Density-matrix bounds for SO²⁺ as the orbital space grows

The bond length is set to 1.38 Å. H(M) is the Coulomb Hamiltonian of 10 electrons in the 5 highest filled orbitals of restricted Hartree–Fock/cc-pVDZ and the first M − 5 of their MP2 natural virtual orbitals, with 6 inner orbitals (4 a₁, 1 b₁, 1 b₂) kept full. This finite model is defined by its integrals in double precision, and its lower bounds say nothing about the continuum.

Orbitals (C2v labels; main atomic weights; outer means beyond the valence shells):
1 (a₁): mainly s (σ); O 2s 60%, S 3s 17%
2 (a₁): nonbonding σ; S 3s 50%, O 2p 21%
3 (a₁): mixed σ; O 2p 46%, S 3p 24%
4 (b₁), 5 (b₂): π; O 2p 66%, S 3p 31%
6 (b₁), 7 (b₂): π*; S 3p 61%, O 2p 32%
8 (a₁): σ*; S 3p 43%, O 2p 18%, non-valence 18%
9 (a₁): outer O sσ
10 (b₁), 11 (b₂): outer S dπ

E(M) is its lowest singlet eigenvalue, in millihartree (mEh) from the Hartree–Fock determinant Φ, at −471.2518 hartree. How tight are the lower bounds at M = 7, 8, 9 and 11, and does a bound for one space hold in the next?

Energy bounds are rounded outwards (lower ones down, upper ones up), and the tabulated MP2, CCSD and CCSD(T) energies towards E. The gaps and percentages that follow come from the printed numbers.

⟨H⟩ is linear in the one- and two-electron density matrices (the moments), so its minimum under conditions that every state obeys is a lower bound, here certified in interval arithmetic. The minimizing moments are called the optimum. With annihilators a, occupations n = a†a and their total N, ⟨B†B⟩ ≥ 0 for any linear combination B of monomials aa (D), a†a† (Q) or a†a (G). For aaa (T1) or a†aa (T2), the three-electron terms cancel in ⟨B†B + BB†⟩ ≥ 0. The moments are spin-invariant, and obey the sum rules ⟨X(N − 10)⟩ = ⟨XS_z⟩ = 0 for X = 1 or a†a.

The MP2 occupations of orbitals 6 to 11 are 0.092, 0.092, 0.042, 0.0094, 0.0071, 0.0071. Full CI gives the trial states Ψ, which are numerically exact.
M | determinants | totally symmetric singlet functions | distinct moments | E ≤
7 | C(7,5)² = 441 | 60 | 209 | −116.786
8 | C(8,5)² = 3,136 | 328 | 352 | −172.625
9 | C(9,5)² = 15,876 | 1,436 | 570 | −191.602
11 | C(11,5)² = 213,444 | 15,548 | 1,111 | −224.406

Lower bounds, each with its gap over the correlation energy −E(M) and its seconds:
M | DQ | DQG | DQG+T1 | DQG+T1+T2
7 | −412 (253%, 0.03) | −123.27 (5.6%, 0.06) | −121.80 (4.3%, 0.1) | −118.287 (1.3%, 0.6)
8 | −1041 (503%, 0.06) | −185.52 (7.5%, 0.1) | −181.88 (5.4%, 0.2) | −174.059 (0.83%, 1.7)
9 | −1342 (600%, 0.1) | −210.37 (9.8%, 0.3) | −203.37 (6.1%, 0.6) | −193.108 (0.79%, 4.8)
11 | −2129 (849%, 0.7) | −265.4 (18%, 1.0) | −248.3 (11%, 2.5) | −226.277 (0.83%, 28)

At M = 7 (moments are uncertified), the DQG optimum violates T1, for example on orbitals 4, 5 [π] and 7 [π*]. Take B₁ = a₇↓a₅↑a₄↑ and B₂ = a₇↑a₅↑a₄↓ (braces are anticommutators).
rounded mean of | Ψ | DQG
{B₁†, B₁} = n₄↑n₅↑n₇↓ + (1−n₄↑)(1−n₅↑)(1−n₇↓) = 1 − n₄↑ − n₅↑ − n₇↓ + n₄↑n₅↑ + n₄↑n₇↓ + n₅↑n₇↓ | 0.0113 | 0.0080
{B₂†, B₂} = n₄↓n₅↑n₇↑ + (1−n₄↓)(1−n₅↑)(1−n₇↑) | 0.0055 | 0.0054
{B₁†, B₂} = [n₅↑ + (1−n₅↑)]a†₄↑a†₇↓a₇↑a₄↓ = a†₄↑a†₇↓a₇↑a₄↓ | 0.0045 | 0.0076
In the last column the cross term's size exceeds the Cauchy–Schwarz limit √(0.0080×0.0054) = 0.0066. For B = B₁ − B₂, ⟨B†B + BB†⟩ = 0.0080 + 0.0054 − 2×0.0076 = −0.0018, against 0.0078 in Ψ. Alone, this 2×2 block gains next to nothing.

At M = 7, the DQG optimum violates T2, for example on orbitals 5 [π] and 6, 7 [π*]. Take B₁ = a†₆↓a₇↑a₅↓ and B₂ = a†₆↑a₇↑a₅↑.
rounded mean of | Ψ | DQG
{B₁†, B₁} = n₅↓(1−n₆↓)n₇↑ + (1−n₅↓)n₆↓(1−n₇↑) = n₆↓ − n₅↓n₆↓ + n₅↓n₇↑ − n₆↓n₇↑ | 0.0118 | 0.0061
{B₂†, B₂} = n₅↑(1−n₆↑)n₇↑ + (1−n₅↑)n₆↑(1−n₇↑) | 0.0059 | 0.0026
{B₁†, B₂} = −[n₇↑ + (1−n₇↑)]a†₅↓a†₆↑a₆↓a₅↑ = −a†₅↓a†₆↑a₆↓a₅↑ | −0.0045 | −0.0076
In the last column the cross term's size exceeds the Cauchy–Schwarz limit √(0.0061×0.0026) = 0.0040. For B = B₁ + B₂, ⟨B†B + BB†⟩ = 0.0061 + 0.0026 − 2×0.0076 = −0.0065, against 0.0087 in Ψ. Alone, this 2×2 block gives E ≥ −123.12, closing 2.3% of the gap.

At M = 8, the DQG optimum violates T1, for example on orbitals 2 [nonbonding σ], 4 [π] and 6 [π*]. Take B₁ = a₄↑a₂↓a₂↑ and B₂ = a₆↓a₆↑a₄↑.
rounded mean of | Ψ | DQG
{B₁†, B₁} = n₂↑n₂↓n₄↑ + (1−n₂↑)(1−n₂↓)(1−n₄↑) = 1 − n₂↑ − n₂↓ − n₄↑ + n₂↑n₂↓ + n₂↑n₄↑ + n₂↓n₄↑ | 0.9542 | 0.9524
{B₂†, B₂} = n₄↑n₆↑n₆↓ + (1−n₄↑)(1−n₆↑)(1−n₆↓) | 0.0038 | 0.0022
{B₁†, B₂} = [n₄↑ + (1−n₄↑)]a†₂↑a†₂↓a₆↓a₆↑ = a†₂↑a†₂↓a₆↓a₆↑ | −0.0445 | −0.0532
In the last column the cross term's size exceeds the Cauchy–Schwarz limit √(0.9524×0.0022) = 0.0458. For B = B₁ + 14B₂, ⟨B†B + BB†⟩ = 0.9524 + 196×0.0022 − 28×0.0532 = −0.1060, against 0.4530 in Ψ. Alone, this 2×2 block gains next to nothing.

At M = 8, the DQG optimum violates T2, for example on orbitals 2 [nonbonding σ], 4 [π] and 7 [π*]. Take B₁ = a†₄↑a₇↑a₂↑ and B₂ = a†₄↓a₇↓a₂↑.
rounded mean of | Ψ | DQG
{B₁†, B₁} = n₂↑(1−n₄↑)n₇↑ + (1−n₂↑)n₄↑(1−n₇↑) = n₄↑ − n₂↑n₄↑ + n₂↑n₇↑ − n₄↑n₇↑ | 0.0103 | 0.0059
{B₂†, B₂} = n₂↑(1−n₄↓)n₇↓ + (1−n₂↑)n₄↓(1−n₇↓) | 0.0099 | 0.0054
{B₁†, B₂} = −[n₂↑ + (1−n₂↑)]a†₄↓a†₇↑a₇↓a₄↑ = −a†₄↓a†₇↑a₇↓a₄↑ | −0.0037 | −0.0066
In the last column the cross term's size exceeds the Cauchy–Schwarz limit √(0.0059×0.0054) = 0.0056. For B = B₁ + B₂, ⟨B†B + BB†⟩ = 0.0059 + 0.0054 − 2×0.0066 = −0.0019, against 0.0128 in Ψ. Alone, this 2×2 block gains next to nothing.

The best bounds enclose the fall in E at each step. The last two columns name the first trial state that lies below the smaller space's lower bound.
step | at least | at most | undercuts DQG | undercuts DQ
7 → 8 | −118.287 − (−172.625) = 54.338 | −116.786 − (−174.059) = 57.273 | M = 8 | none here
8 → 9 | −174.059 − (−191.602) = 17.543 | −172.625 − (−193.108) = 20.483 | M = 9 | none here
9 → 11 | −193.108 − (−224.406) = 31.298 | −191.602 − (−226.277) = 34.675 | M = 11 | none here
So a bound does not carry over: the best one for M = 7, 8 or 9 is provably false in the next space.

Floating-point approximations, and the side of E(M) on which the bounds put them:
M | MP2 | CCSD | CCSD(T)
7 | −105.1 above | −113.5 above | −115.28 above
8 | −182.7 below | −167.2 above | −170.0 above
9 | −208.7 below | −186.0 above | −188.8 above
11 | −230.8 below | −216.4 above | −221.5 above
With all 21 virtual orbitals, MP2 gives −340.1.